A ground-state mean from energy bounds: the XY model on a graph of five sites and five bonds

Each site has a spin ½ with Pauli matrices X, Y, Z, and a string is a product of these. Enclose ⟨O⟩ in any ground state, for
  (a) H = −2X₁X₂ − 2X₁X₃ − 2X₂X₃ − X₃X₄ − X₄X₅ − 2Y₁Y₂ − 3Y₁Y₃ − 3Y₂Y₃ − 3Y₃Y₄ − 4Y₄Y₅
    O = X₁X₂ + X₁X₃ + X₂X₃ + X₃X₄ + X₄X₅
  (b) H = −3X₁X₂ − 3X₁X₃ − 3X₂X₃ − 2X₃X₄ − 2X₄X₅ − Y₁Y₂ − Y₁Y₃ − Y₂Y₃ − Y₃Y₄ − 2Y₄Y₅
    O = Y₁Y₂ + Y₁Y₃ + Y₂Y₃ + Y₃Y₄ + Y₄Y₅

Bounds are rounded outwards (lower ones down, upper ones up). Percentages come from the rounded numbers as printed.

(a) For an upper bound, take these blocks side by side (unnormalized, with Z = 1 on ↑):
  2i|↑↑↑⟩ + 5|↑↑↓⟩ + 5|↑↓↑⟩ − 5i|↑↓↓⟩ + 5|↓↑↑⟩ − 5i|↓↑↓⟩ − 5i|↓↓↑⟩ − 2|↓↓↓⟩ on sites 1, 2 and 3, with ⟨X₃⟩ = 0, ⟨Y₃⟩ = −70/79, ⟨X₁X₂⟩ = ⟨X₁X₃⟩ = ⟨X₂X₃⟩ = 30/79, ⟨Y₁Y₂⟩ = ⟨Y₁Y₃⟩ = ⟨Y₂Y₃⟩ = 70/79
  2i|↑↑⟩ + 3|↑↓⟩ + 3|↓↑⟩ − 2i|↓↓⟩ on sites 4 and 5, with ⟨X₄⟩ = 0, ⟨Y₄⟩ = −12/13, ⟨X₄X₅⟩ = 5/13, ⟨Y₄Y₅⟩ = 1
A term's mean is the product of its parts' means in the blocks. This gives ⟨H⟩ = −2·(30/79) − 2·(30/79) − 2·(30/79) − 5/13 − 2·(70/79) − 3·(70/79) − 3·(70/79) − 3·(−70/79)·(−12/13) − 4 ≤ −16.2054.

If K = H + λO has ⟨K⟩ ≥ L in every state, then in a ground state λ⟨O⟩ is at least L minus the trial energy.

For λ = 1, K = −X₁X₂ − X₁X₃ − X₂X₃ − 2Y₁Y₂ − 3Y₁Y₃ − 3Y₂Y₃ − 3Y₃Y₄ − 4Y₄Y₅. On any set of mutually anticommuting strings P, Σ⟨P⟩² ≤ 1, because the operator Σ⟨P⟩P has the mean Σ⟨P⟩² and squares to that same number. These inequalities can be added with weights. The weighted sets
  1 × {X₁X₃, Y₁Y₂}
  1 × {X₂X₃, Y₁Y₂}
  1 × {X₁X₂, Y₁Y₃}
  2 × {X₂X₃, Y₁Y₃}
  3 × {X₁X₂, Y₂Y₃}
  3 × {X₁X₃, Y₃Y₄}
  4 × {Y₄Y₅}
add up to 4⟨X₁X₂⟩² + 4⟨X₁X₃⟩² + 3⟨X₂X₃⟩² + 2⟨Y₁Y₂⟩² + 3⟨Y₁Y₃⟩² + 3⟨Y₂Y₃⟩² + 3⟨Y₃Y₄⟩² + 4⟨Y₄Y₅⟩² ≤ 15. By Cauchy–Schwarz, with each squared coupling divided by its coefficient in that sum,
  ⟨K⟩² ≤ 15·(1/4 + 1/4 + 1/3 + 4/2 + 9/3 + 9/3 + 9/3 + 16/4) = 475/2,
so ⟨O⟩ ≥ (−√(475/2) + 16.2054) ≥ 0.794.

For λ = −3/2, K = −(7/2)X₁X₂ − (7/2)X₁X₃ − (7/2)X₂X₃ − (5/2)X₃X₄ − (5/2)X₄X₅ − 2Y₁Y₂ − 3Y₁Y₃ − 3Y₂Y₃ − 3Y₃Y₄ − 4Y₄Y₅. The weighted sets
  2 × {X₁X₃, Y₁Y₂}
  3 × {X₂X₃, Y₁Y₃}
  3 × {X₁X₂, Y₂Y₃}
  1 × {X₁X₃, Y₃Y₄}
  2 × {X₄X₅, Y₃Y₄}
  3 × {X₃X₄, Y₄Y₅}
add up to 3⟨X₁X₂⟩² + 3⟨X₁X₃⟩² + 3⟨X₂X₃⟩² + 3⟨X₃X₄⟩² + 2⟨X₄X₅⟩² + 2⟨Y₁Y₂⟩² + 3⟨Y₁Y₃⟩² + 3⟨Y₂Y₃⟩² + 3⟨Y₃Y₄⟩² + 3⟨Y₄Y₅⟩² ≤ 14. By Cauchy–Schwarz,
  ⟨K⟩² ≤ 14·((49/4)/3 + (49/4)/3 + (49/4)/3 + (25/4)/3 + (25/4)/2 + 4/2 + 9/3 + 9/3 + 9/3 + 16/3) = 5677/12,
so ⟨O⟩ ≤ (√(5677/12) − 16.2054)/(3/2) ≤ 3.697.

Hence 0.794 ≤ ⟨O⟩ ≤ 3.697, which is 29% of [−5, 5]. Numerically (uncertified) ⟨O⟩ ≈ 1.687.

(b) For an upper bound, take these blocks side by side:
  2|↑↑↑⟩ + 3|↑↑↓⟩ + 3|↑↓↑⟩ + 3|↑↓↓⟩ + 3|↓↑↑⟩ + 3|↓↑↓⟩ + 3|↓↓↑⟩ + 2|↓↓↓⟩ on sites 1, 2 and 3, with ⟨X₃⟩ = ⟨X₁X₂⟩ = ⟨X₁X₃⟩ = ⟨X₂X₃⟩ = 30/31, ⟨Y₃⟩ = 0, ⟨Y₁Y₂⟩ = ⟨Y₁Y₃⟩ = ⟨Y₂Y₃⟩ = 6/31
  2|↑↑⟩ + 5|↑↓⟩ + 5|↓↑⟩ + 2|↓↓⟩ on sites 4 and 5, with ⟨X₄⟩ = 20/29, ⟨Y₄⟩ = 0, ⟨X₄X₅⟩ = 1, ⟨Y₄Y₅⟩ = 21/29
This gives ⟨H⟩ = −3·(30/31) − 3·(30/31) − 3·(30/31) − 2·(30/31)·(20/29) − 2 − 6/31 − 6/31 − 6/31 − 2·(21/29) ≤ −14.0734.

For λ = 1, K = −3X₁X₂ − 3X₁X₃ − 3X₂X₃ − 2X₃X₄ − 2X₄X₅ − Y₄Y₅. The weighted sets
  3 × {X₁X₂}
  3 × {X₁X₃}
  3 × {X₂X₃}
  2 × {X₄X₅}
  2 × {X₃X₄, Y₄Y₅}
add up to 3⟨X₁X₂⟩² + 3⟨X₁X₃⟩² + 3⟨X₂X₃⟩² + 2⟨X₃X₄⟩² + 2⟨X₄X₅⟩² + 2⟨Y₄Y₅⟩² ≤ 13. By Cauchy–Schwarz,
  ⟨K⟩² ≤ 13·(9/3 + 9/3 + 9/3 + 4/2 + 4/2 + 1/2) = 351/2,
so ⟨O⟩ ≥ (−√(351/2) + 14.0734) ≥ 0.825.

For λ = −1, K = −3X₁X₂ − 3X₁X₃ − 3X₂X₃ − 2X₃X₄ − 2X₄X₅ − 2Y₁Y₂ − 2Y₁Y₃ − 2Y₂Y₃ − 2Y₃Y₄ − 3Y₄Y₅. The weighted sets
  3 × {X₁X₃, Y₁Y₂}
  1 × {X₂X₃, Y₁Y₂}
  3 × {X₂X₃, Y₁Y₃}
  4 × {X₁X₂, Y₂Y₃}
  1 × {X₁X₃, Y₃Y₄}
  3 × {X₄X₅, Y₃Y₄}
  4 × {X₃X₄, Y₄Y₅}
add up to 4⟨X₁X₂⟩² + 4⟨X₁X₃⟩² + 4⟨X₂X₃⟩² + 4⟨X₃X₄⟩² + 3⟨X₄X₅⟩² + 4⟨Y₁Y₂⟩² + 3⟨Y₁Y₃⟩² + 4⟨Y₂Y₃⟩² + 4⟨Y₃Y₄⟩² + 4⟨Y₄Y₅⟩² ≤ 19. By Cauchy–Schwarz,
  ⟨K⟩² ≤ 19·(9/4 + 9/4 + 9/4 + 4/4 + 4/3 + 4/4 + 4/3 + 4/4 + 4/4 + 9/4) = 893/3,
so ⟨O⟩ ≤ (√(893/3) − 14.0734) ≤ 3.180.

Hence 0.825 ≤ ⟨O⟩ ≤ 3.180, which is 24% of [−5, 5]. Numerically ⟨O⟩ ≈ 1.420.